A sum of squares for the XXZ model on an infinite comb

Each site has a spin ½ with Pauli matrices X, Y, Z, and a string is a product of these. H is the sum of h over all shifts of the site numbers by multiples of 2. Enclose the ground-state energy per cell, e₀, for
  (a) h = 2X₁X₂ + 2Y₁Y₂ + 3X₁X₃ + 3Y₁Y₃ − 2Z₁Z₂ − Z₁Z₃
  (b) h = 2X₁X₂ + 2Y₁Y₂ + 2X₁X₃ + 2Y₁Y₃ − Z₁Z₂ − Z₁Z₃

Bounds are rounded outwards (lower ones down, upper ones up). Unless stated otherwise, percentages come from the rounded numbers as printed.

(a) Giving each term its own lowest eigenvalue, e₀ ≥ −13. The aim is to write the energy as a constant plus squares A†A, whose means cannot be negative. H is unchanged by shifts. Average the ground state over them, and write ≃ between operators that then have equal means. In A†A, two strings with real coefficients leave a cross term only if they commute, and a relative factor i reverses that. Take
  A₁ = 8 + 7Y₁Y₃ − 3Z₁Z₃ + 3X₃X₄ + 4X₃X₅ − 2Z₃Z₄ + 2iZ₁X₃Y₄
    A₁†A₁ = 155 + 112Y₁Y₃ − 48Z₁Z₃ + 48X₃X₄ + 64X₃X₅ − 32Z₃Z₄ + 42X₁X₃ + 24Y₃Y₄ + 24X₄X₅ ≃ 155 + 112Y₁Y₃ − 48Z₁Z₃ + 48X₁X₂ + 106X₁X₃ − 32Z₁Z₂ + 24Y₁Y₂ + 24X₂X₃
  A₂ = 6 + 3X₁X₃ + 6Y₃Y₄ − 5Z₃Z₄ + 3iX₃Z₄Y₅ − 2X₂X₃
    A₂†A₂ = 119 + 36X₁X₃ + 72Y₃Y₄ − 60Z₃Z₄ − 24X₂X₃ − 12X₁X₂ + 60X₃X₄ + 30Y₃Y₅ ≃ 119 + 36X₁X₃ + 72Y₁Y₂ − 60Z₁Z₂ − 24X₂X₃ + 48X₁X₂ + 30Y₁Y₃
Let W = A₁†A₁ + A₂†A₂, and compare it with the energy term by term:
operator | coefficient in W | in 48h
X₁X₂ | 48 + 48 = 96 | 96
Y₁Y₂ | 24 + 72 = 96 | 96
X₁X₃ | 106 + 36 = 142 | 144
Y₁Y₃ | 112 + 30 = 142 | 144
Z₁Z₂ | −32 − 60 = −92 | −96
Z₁Z₃ | −48 | −48
X₂X₃ | 24 − 24 = 0 | 0
1 | 155 + 119 = 274 | 0
So 48h ≃ W − 274 + 2X₁X₃ + 2Y₁Y₃ − 4Z₁Z₂. As ⟨W⟩ ≥ 0 and no string's mean exceeds 1 in size, e₀ ≥ (−274 − 2 − 2 − 4)/48 = −47/8 = −5.875.

For an upper bound, take these blocks side by side (unnormalized, with Z = 1 on ↑), repeated every four sites:
  |↑⟩ + |↓⟩ on site 2, with ⟨X₂⟩ = 1, ⟨Y₂⟩ = ⟨Z₂⟩ = 0
  4|↑↑⟩ − 5|↑↓⟩ + 5|↓↑⟩ − 4|↓↓⟩ on sites 3 and 5, with ⟨X₃⟩ = 40/41, ⟨Y₃⟩ = ⟨Z₃⟩ = ⟨Y₅⟩ = ⟨Z₅⟩ = 0, ⟨X₅⟩ = −40/41, ⟨X₃X₅⟩ = −1, ⟨Y₃Y₅⟩ = ⟨Z₃Z₅⟩ = −9/41
  |↑⟩ − |↓⟩ on site 4, with ⟨X₄⟩ = −1, ⟨Y₄⟩ = ⟨Z₄⟩ = 0
A term's mean is the product of its parts' means in the blocks. The terms of h and of its shift by 2 give e₀ ≤ [2·(−40/41) + 3·(−40/41)·(40/41) + 2·(40/41)·(−1) + 3·(−1) + 3·(−9/41) + 9/41]/2 ≤ −5.0984.

Hence −5.875 ≤ e₀ ≤ −5.0984, a gap of 15% of the trial energy's depth below the spectrum's mean (at 0). A ring of 12 sites gives −5.331 (uncertified). Of the unrounded lower bound's slack in that ring, in shares rounded to add up, the squares in turn hold 47%, 31%, and the leftover terms 22%.

(b) Term by term, e₀ ≥ −10. Average as before. Take
  A₁ = 3Y₁Y₃ − 6Z₁Z₃ − 4iX₁Z₃Y₄ + iY₁Z₃X₅ − 2Z₂Z₃
    A₁†A₁ = 66 + 36X₁X₃ − 6X₃X₅ − 48Y₁Y₄ − 12X₁X₅ + 24Z₁Z₂ ≃ 66 + 30X₁X₃ − 48Y₁Y₄ − 12X₁X₅ + 24Z₁Z₂
  A₂ = 7 + 2X₁X₃ + 4Y₁Y₃ − Z₁Z₃ + 2X₃X₄ + 2Y₃Y₄ + X₃X₅
    A₂² = 79 + 36X₁X₃ + 60Y₁Y₃ − 30Z₁Z₃ + 28X₃X₄ + 28Y₃Y₄ + 14X₃X₅ + 8X₁X₄ + 4X₁X₅ + 16Y₁Y₄ − 8Z₃Z₄ + 4X₄X₅ ≃ 79 + 50X₁X₃ + 60Y₁Y₃ − 30Z₁Z₃ + 28X₁X₂ + 28Y₁Y₂ + 8X₁X₄ + 4X₁X₅ + 16Y₁Y₄ − 8Z₁Z₂ + 4X₂X₃
  A₃ = X₁ + X₂ + iY₁Z₂ + iZ₁Y₂
    A₃†A₃ = 4 + 4X₁X₂ − 4Z₁Z₂ + 4Y₁Y₂
Let W = A₁†A₁ + 3A₂² + 24A₃†A₃:
operator | in W | in 90h
X₁X₂ | 3·28 + 24·4 = 180 | 180
Y₁Y₂ | 3·28 + 24·4 = 180 | 180
X₁X₃ | 30 + 3·50 = 180 | 180
Y₁Y₃ | 3·60 = 180 | 180
Z₁Z₂ | 24 + 3·(−8) + 24·(−4) = −96 | −90
Z₁Z₃ | 3·(−30) = −90 | −90
Y₁Y₄ | −48 + 3·16 = 0 | 0
X₁X₅ | −12 + 3·4 = 0 | 0
X₁X₄ | 3·8 = 24 | 0
X₂X₃ | 3·4 = 12 | 0
1 | 66 + 3·79 + 24·4 = 399 | 0
So 90h ≃ W − 399 + 6Z₁Z₂ − 24X₁X₄ − 12X₂X₃. Thus e₀ ≥ (−399 − 6 − 24 − 12)/90 = −49/10 = −4.9.

For an upper bound, take these blocks side by side, repeated every four sites:
  3|↑↑⟩ + 4|↑↓⟩ − 4|↓↑⟩ − 3|↓↓⟩ on sites 1 and 2, with ⟨X₁⟩ = −24/25, ⟨Y₁⟩ = ⟨Z₁⟩ = 0, ⟨X₁X₂⟩ = −1, ⟨Y₁Y₂⟩ = ⟨Z₁Z₂⟩ = −7/25
  3|↑↑⟩ − 4|↑↓⟩ + 4|↓↑⟩ − 3|↓↓⟩ on sites 3 and 4, with ⟨X₃⟩ = 24/25, ⟨Y₃⟩ = ⟨Z₃⟩ = 0, ⟨X₃X₄⟩ = −1, ⟨Y₃Y₄⟩ = ⟨Z₃Z₄⟩ = −7/25
The terms of h and of its shift by 2 give e₀ ≤ [2·(−1) + 2·(−7/25) + 2·(−24/25)·(24/25) + 7/25 + 2·(−1) + 2·(−7/25) + 2·(24/25)·(−24/25) + 7/25]/2 = −4.1232.

Hence −4.9 ≤ e₀ ≤ −4.1232, a gap of 19% of the trial energy's depth below the spectrum's mean (at 0). A ring of 12 sites gives −4.343. The squares hold 23%, 34%, under 1%, and the leftover terms 43%.